Free energy of a mixed-spin Heisenberg cluster of seven sites

Quantum spins a, b, c, d, e, f of size 1/2 and g of size 5/2 have H = ΣJ S·S′ = −(a·b + a·f + c·d + d·e) + b·g + c·g + e·g + f·g. With ħ and Boltzmann's constant 1, bound F = −T ln Z at T = 1.

Bounds are rounded outwards (lower ones down, upper ones up), and the gaps between them come from the printed numbers.

There are 2⁶ × 6 = 384 states. With X = S(S + 1) = 3/4 and 35/4, the means mₙ of Hⁿ over them are m₁ = 0, m₂ = ΣJ²XX′/3 = (4×(3/4)² + 4×(3/4)×(35/4))/3 = 19/2 and, with no triangles, m₃ = −ΣJ³XX′/6 = −(−4×(3/4)² + 4×(3/4)×(35/4))/6 = −4. Exact integer traces give the next ones as 230, −4625/16, 509163/64, −2332897/128.

Adding angular momenta, −a·(b + f) ≥ −1/2, g·(b + c + e + f) ≥ −7 and −d·(c + e) ≥ −1/2, so H ≥ −8. Likewise −a·(b + f) ≤ 1, g·(b + c + e + f) ≤ 5 and −d·(c + e) ≤ 1, so H ≤ 7.

Z/384 is the mean over the spectrum of φ(x) = exp(−x), whose derivatives alternate in sign. A Gauss, Radau or Lobatto rule replaces the spectrum by a few weighted nodes with the same first K moments. It fixes none, one or both of those two ends as nodes, and the others are the roots of an orthogonal polynomial. By Hermite's remainder it overestimates Z if it has a node at −8, and otherwise underestimates it.
K = 2: Radau gives (19/147) φ(−8) + (128/147) φ(19/16) ≈ 385.3 + 0.3, so F ≥ −11.906.
   Radau gives (98/117) φ(−19/14) + (19/117) φ(7) ≈ 3.254 + 0.0001, so F ≤ −7.130.
K = 3: Lobatto gives 0.07335 φ(−8) + 0.8288 φ(−11/93) + 0.09783 φ(7) ≈ 218.7 + 0.9 + 9×10⁻⁵, so F ≥ −11.343.
   Gauss, from the roots of 38x² + 16x − 361, gives 0.4659 φ(−3.300) + 0.5341 φ(2.879) ≈ 12.63 + 0.03, so F ≤ −8.489.
K = 4: Radau, from the roots of 1943x² − 3600x − 13212, gives 0.03749 φ(−8) + 0.5882 φ(−1.841) + 0.3743 φ(3.694) ≈ 111.8 + 3.7 + 0.009, so F ≥ −10.700.
   Radau, from the roots of 1613x² + 4545x − 10077, gives 0.30474 φ(−4.2781) + 0.64320 φ(1.4603) + 0.052062 φ(7) ≈ 21.97 + 0.15 + 5×10⁻⁵, so F ≤ −9.047.
K = 5: Lobatto, from the roots of 454360x² + 191571x − 2967323, gives 0.02561 φ(−8) + 0.4388 φ(−2.775) + 0.5007 φ(2.353) + 0.03487 φ(7) ≈ 76.34 + 7.04 + 0.05 + 3×10⁻⁵, so F ≥ −10.375.
   Gauss, from the roots of x³ + 1.117x² − 23.74x − 6.612, gives 0.1661 φ(−5.335) + 0.5998 φ(−0.2758) + 0.2341 φ(4.494) ≈ 34.46 + 0.79 + 0.003, so F ≤ −9.513.
K = 6: Radau, from the roots of x³ − 2.04929x² − 17.8737x + 14.9186, gives 0.01762 φ(−8) + 0.2867 φ(−3.760) + 0.5375 φ(0.7906) + 0.1582 φ(5.018) ≈ 52.52 + 12.31 + 0.24 + 0.001, so F ≥ −10.127.
   Radau, from the roots of x³ + 4.12253x² − 15.2715x − 25.3882, gives 0.10599 φ(−5.9685) + 0.5096 φ(−1.337) + 0.3607 φ(3.183) + 0.02369 φ(7) ≈ 41.43 + 1.94 + 0.01 + 2×10⁻⁵, so F ≤ −9.720.

Twenty traces took 0.04 s. Gaps are relative to −T ln 384 − F, which is 3.98 at the last row's midpoint, and some odd K are skipped.
K | F ≥ | F ≤ | gap
6 | −10.127 | −9.720 | 10%
7 | −10.020 | −9.848 | 4.3%
8 | −9.961 | −9.895 | 1.7%
9 | −9.941 | −9.917 | 0.60%
10 | −9.9298 | −9.9230 | 0.17%
12 | −9.92638 | −9.92583 | 0.014%
14 | −9.926114 | −9.926083 | 0.00078%
16 | −9.9260984 | −9.9260970 | 3.5×10⁻⁵%
For the lower bound at K = 6, the floor −7.83 from a certified diagonalization gives −10.094.

The susceptibility has χT = tr M²e^(−H/T)/Z, with M = ΣSᶻ. The same rules bound that trace, on the spectrum weighted by M², and it is divided by the opposite bound on Z. The mean of M² over all states is ΣX/3 = 53/12, that of M²H is (2/9)ΣJXX′ = 16/3, and higher powers of H give 323/8, 1195/12, 41123/48, 157563/64. With K = 12:
T | F ≥ | F ≤ | χT ≥ | χT ≤
4 | −25.004 | −25.003 | 3.120 | 3.121
2 | −14.222 | −14.221 | 2.136 | 2.137
1 | −9.927 | −9.925 | 1.185 | 1.188
1/2 | −8.54 | −8.50 | 0.61 | 0.75
1/4 | −8.17 | −7.96 | 0.13 | 1.39